Is there a gap in a qutrit chain with the moves 01 ↔ 10, 02 ↔ 20 and 12 ↔ 21?

Each site of an infinite chain has the states |0⟩, |1⟩, |2⟩, and H = Σhᵢ, where hᵢ acts on 2 consecutive sites as P₁ + 3P₂ + P₃ + 2P₄, with orthogonal projectors on
P₁: 2|01⟩ − 3|10⟩
P₂: |02⟩ − |20⟩
P₃: 3|12⟩ − |21⟩
P₄: the span of |11⟩, |22⟩
Bound Δ, the infimum of the positive spectrum over all finite defects and domain walls between zero-energy states.

Lower bounds on the levels εₘ are rounded down.

The moves conserve the counts N(1) and N(2). Up to period 3, the repeating pattern on which no term acts is 0.

On 3 sites, h₁+h₂ splits the strings on which it acts into connected classes:
001 010 100: [[4,−6,0], [−6,13,−6], [0,−6,9]]/13, eigenvalues 0, 7/13, 19/13
002 020 200: [[3,−3,0], [−3,6,−3], [0,−3,3]]/2, eigenvalues 0, 3/2, 9/2
011 101 110: [[30,−6,0], [−6,13,−6], [0,−6,35]]/13, characteristic polynomial 169x³ − 1014x² + 1823x − 870, eigenvalues 0.753, 2.41, 2.84
012 021 102 120 201 210: [[157,−39,−60,0,0,0], [−39,208,0,0,−195,0], [−60,0,285,−195,0,0], [0,0,−195,312,0,−39], [0,−195,0,0,235,−60], [0,0,0,−39,−60,103]]/130, eigenvalues 0, 0.597, 0.834, 1.44, 3.27, …
022 202 220: [[7,−3,0], [−3,6,−3], [0,−3,7]]/2, characteristic polynomial (2x − 7)(2x² − 13x + 12), eigenvalues (13 − √73)/4, 7/2, (13 + √73)/4
111 (and 1 more with this spectrum): 4
112 121 211 (and 1 more with this spectrum): [[29,−3,0], [−3,10,−3], [0,−3,21]]/10, characteristic polynomial 100x³ − 600x² + 1091x − 564, eigenvalues 0.882, 2.17, 2.95

Lower bounds. Let εₘ be the least nonzero level of m consecutive terms with open ends. Terms more than 1 apart commute, so their products are ≥ 0, and ‖h‖ ≤ 3. Squaring the block and adding its translates, as Knabe did, then gives Δ ≥ (mεₘ − 3)/(m − 1), which no length below makes positive. A semidefinite program also looks for a γ for which H² − γH splits into positive m-term pieces and positive distant products, so Δ ≥ γ.
m | largest matrix | εₘ ≥ | in the class of | unknowns in the program | γ | seconds
2 | 6 | 7/13 | 001 | 5 | none | 0.03
3 | 12 | 0.3472 | 0001 | 47 | none | 0.05
4 | 30 | 0.2532 | 00001 | 339 | none | 0.1
5 | 90 | 0.2005 | 000001 | – | not run | 0.06
6 | 210 | 0.1683 | 0000001 | – | not run | 0.2

Upper bounds. H maps a finite defect in such patterns only to other shapes and positions of it, and any positive level among these is at least Δ (z is the Bloch phase per step, tried at ±1). A search of hundreds of defects for low levels gave these examples:
- …000 1 000… only hops, in steps of 1. On it 13H = 13 − 6z − 6z⁻¹. At z = 1 this is 1/13.
- …000 2 000… only hops, in steps of 1. On it 2H = 6 − 3z − 3z⁻¹. Its rank is 0 at z = 1 but 1 at z = −1. So a band rises continuously from zero, as about 1.5 times the squared change in wave number.

Hence Δ = 0, and no block of any length could give a positive bound.